Whole electrons as constraints: H₃GeSeH as the Ge–Se bond stretches, (6e, 6o)

The model geometry is Cs, with these bond lengths in Å: Ge–Se 2.36; Ge–H1, Ge–H2 1.54; Ge–H3 1.53; Se–H4 1.47. Angles: H3–Ge–Se 105°, H1–Ge–Se 111°, H4–Se–Ge 93°. Dihedrals: H1–Ge–Se–H4 61°, H3–Ge–Se–H4 180°. From there Ge–Se is set to r = 2.36, 4.7, 5.9 and 7.6 Å, the pieces moving rigidly. At each point H is the Coulomb Hamiltonian of 6 electrons in the 6 active orbitals of a ¹A′ CASSCF/def2-SVP solution, with 32 inner orbitals (22 a′, 10 a″) kept full. This finite model is defined by its integrals in double precision, and its lower bounds say nothing about the continuum.

The active orbitals are rotated to diagonalize their Löwdin population on one side of the bond, A (Ge, H1, H2 and H3), assigned to A if that exceeds ½, and made natural within each side. At 7.6 Å, A has orbitals 1, 2 and 3 of these (Cs labels):
1 (a′): σ(Ge–H3); H3 1s 52%, Ge 4p 34%
2 (a′): on Ge; Ge 4p 79%, Ge 4s 15%
3 (a′): σ*(Ge–H3); H3 1s 42%, Ge 4p 38%
4 (a′): σ(Se–H4); Se 4p 55%, H4 1s 43%
5 (a′): Se 4p
6 (a′): σ*(Se–H4); H4 1s 49%, Se 4p 41%

E(r) is H's lowest singlet eigenvalue, in millihartree (mEh) from −4477.036 hartree, and the stretching energy is E(7.6 Å) − E(2.36 Å). Do the density-matrix lower bounds share out fractions of an electron, and what does it buy to forbid that?

Energy bounds are rounded outwards (lower ones down, upper ones up). The gaps and percentages that follow come from the printed numbers, and are rounded up where marked ≤.

⟨H⟩ is linear in the one- and two-electron density matrices (the moments), so its minimum under conditions that every state obeys is a lower bound, here certified in interval arithmetic. The minimizing moments are called the optimum. With annihilators a, occupations n = a†a and their total N, ⟨B†B⟩ ≥ 0 for any linear combination B of monomials aa (D), a†a† (Q) or a†a (G). For aaa (T1) or a†aa (T2), the three-electron terms cancel in ⟨B†B + BB†⟩ ≥ 0. The moments are spin-invariant, and obey the sum rules ⟨X(N − 6)⟩ = ⟨XS_z⟩ = 0 for X = 1 or a†a.

A count K, meaning a sum of occupations with integer coefficients, has integer eigenvalues, so ⟨(K − j)(K − j − 1)⟩ ≥ 0 for every whole j. This cut is linear in the moments. It says that if ⟨K⟩ has the fractional part f, then K's variance is at least f(1 − f), where G only asks for 0.

Full CI gives a numerically exact trial state Ψ, and a stretching energy of 94.532 mEh. Each lower bound below is followed by its gap to the trial energy, as a share of that. N_A counts the active electrons on A, and is listed by its mean and variance (rounded and uncertified).
r | E ≤ | N_A in Ψ | E ≥ by DQG | its N_A | E ≥ by DQG+T1+T2 | its N_A
2.36 Å | 0.151 | 2.790, 0.385 | −1.549 (1.8%) | 2.791, 0.379 | 0.142 (0.0095%) | 2.790, 0.385
4.7 Å | 92.763 | 2.995, 0.013 | 91.636 (1.2%) | 2.990, 0.015 | 92.761 (≤ 0.0022%) | 2.995, 0.013
5.9 Å | 94.575 | 3.000, 0.000 | 93.878 (0.74%) | 2.999, 0.001 | 94.574 (≤ 0.0011%) | 3.000, 0.000
7.6 Å | 94.683 | 3.000, 0.000 | 94.055 (0.66%) | 3.000, 0.000 | 94.682 (≤ 0.0011%) | 3.000, 0.000
At 7.6 Å neither optimum clearly breaks the cut for N_A, but other counts can still be too sharp.

At 7.6 Å, Ψ has the leading weights |210210⟩ 0.973, |210012⟩ 0.014, |012210⟩ 0.0093, |210111⟩ 0.0013 (digits are occupations), and the mean occupations 1.98, 1.00, 0.02, 1.97, 1.00, 0.03. The DQG optimum has 1.98, 1.00, 0.02, 1.97, 1.00, 0.03. A search over coefficients 0 and ±1 now adds, at first one at a time, cuts that are violated by over 0.001 (n with no arrow counts both spins). Each line describes the optimum under the cuts above it, only the first few are shown, and a sum marked ≈ was taken before rounding. From DQG, each line's cut is the best of up to six tried.

From DQG, where E ≥ 94.055:
K = n₁↑ + n₂↓ + n₃↑ − n₄↑ − n₆↑ has the mean 0.4999 and the variance 0.2407, below 0.4999×0.5001 = 0.2500 (in Ψ, 0.5000 and 0.2502). Imposing ⟨K(K − 1)⟩ ≥ 0 gives E ≥ 94.182, with 20% of the gap closed.
K = n₁↑ + n₂↓ + n₄↓ + n₅↓ + n₆↑ − n₁↓ − n₄↑ − n₅↑ − n₆↓ has the mean 0.500 and the variance 0.237, below 0.500×0.500 = 0.250 (in Ψ, 0.500 and 0.257). Imposing ⟨K(K − 1)⟩ ≥ 0 gives E ≥ 94.204, with 24% of the gap closed so far.
K = n₂ + n₃↑ + n₄ + n₆ − n₅ has the mean 2.0105 and the variance 0.0050, below 0.0105×0.9895 = 0.0104 (in Ψ, 2.0111 and 0.0121). Imposing ⟨(K − 2)(K − 3)⟩ ≥ 0 gives E ≥ 94.212, with 25% of the gap closed so far.

At 4.7 Å, the orbitals are 1 [σ(Ge–H3), a′], 2 [on Ge, a′], 3 [σ*(Ge–H3), a′], 4 [σ(Se–H4), a′], 5 [Se 4p, a′] and 6 [σ*(Se–H4), a′], with the first 3 on A. Ψ has the leading weights |210210⟩ 0.960, |210012⟩ 0.014, |012210⟩ 0.0092, |200220⟩ 0.0091, and the mean occupations 1.98, 1.00, 0.02, 1.97, 1.01, 0.03. The DQG optimum has 1.98, 0.99, 0.02, 1.97, 1.01, 0.03.

From DQG, where E ≥ 91.636:
K = n₁↑ + n₂↓ + n₃↑ − n₄↑ − n₆↑ has the mean 0.4952 and the variance 0.2451, below 0.4952×0.5048 = 0.2500 (in Ψ, 0.4973 and 0.2503). Imposing ⟨K(K − 1)⟩ ≥ 0 gives E ≥ 91.713, with 6.8% of the gap closed.
K = n₁ + n₂ + n₃↑ + n₅ − n₄ − n₆ has the mean 1.9891 and the variance 0.0092, below 0.9891×0.0109 = 0.0108 (in Ψ, 1.9894 and 0.0107). Imposing ⟨(K − 1)(K − 2)⟩ ≥ 0 gains next to nothing.

The lower bounds after up to 27 such cuts each (at most 12 a round), with the share of each gap that the cut for N_A alone closes, and that all of them close (– if the search found none violated by over 0.001 at the start, or there was no gap):
r | DQG and cuts | N_A alone | all cuts | DQG+T1+T2 and cuts | N_A alone | all cuts
2.36 Å | −1.549 (1.8%) | – | – | 0.142 (0.0095%) | – | –
4.7 Å | 91.715 (1.1%) | – | 7.0% | 92.761 (≤ 0.0022%) | – | –
5.9 Å | 94.050 (0.56%) | – | 25% | 94.574 (≤ 0.0011%) | – | –
7.6 Å | 94.233 (0.48%) | – | 28% | 94.682 (≤ 0.0011%) | – | –

At 7.6 Å, DQG with cuts (7.4 s, the whole search included) is still looser than DQG+T1+T2 without (1.8 s). In this orbital space the stretching energy is at least 94.055 − 0.151 = 93.904 mEh by DQG, and at least 94.682 − 0.151 = 94.531 by DQG+T1+T2.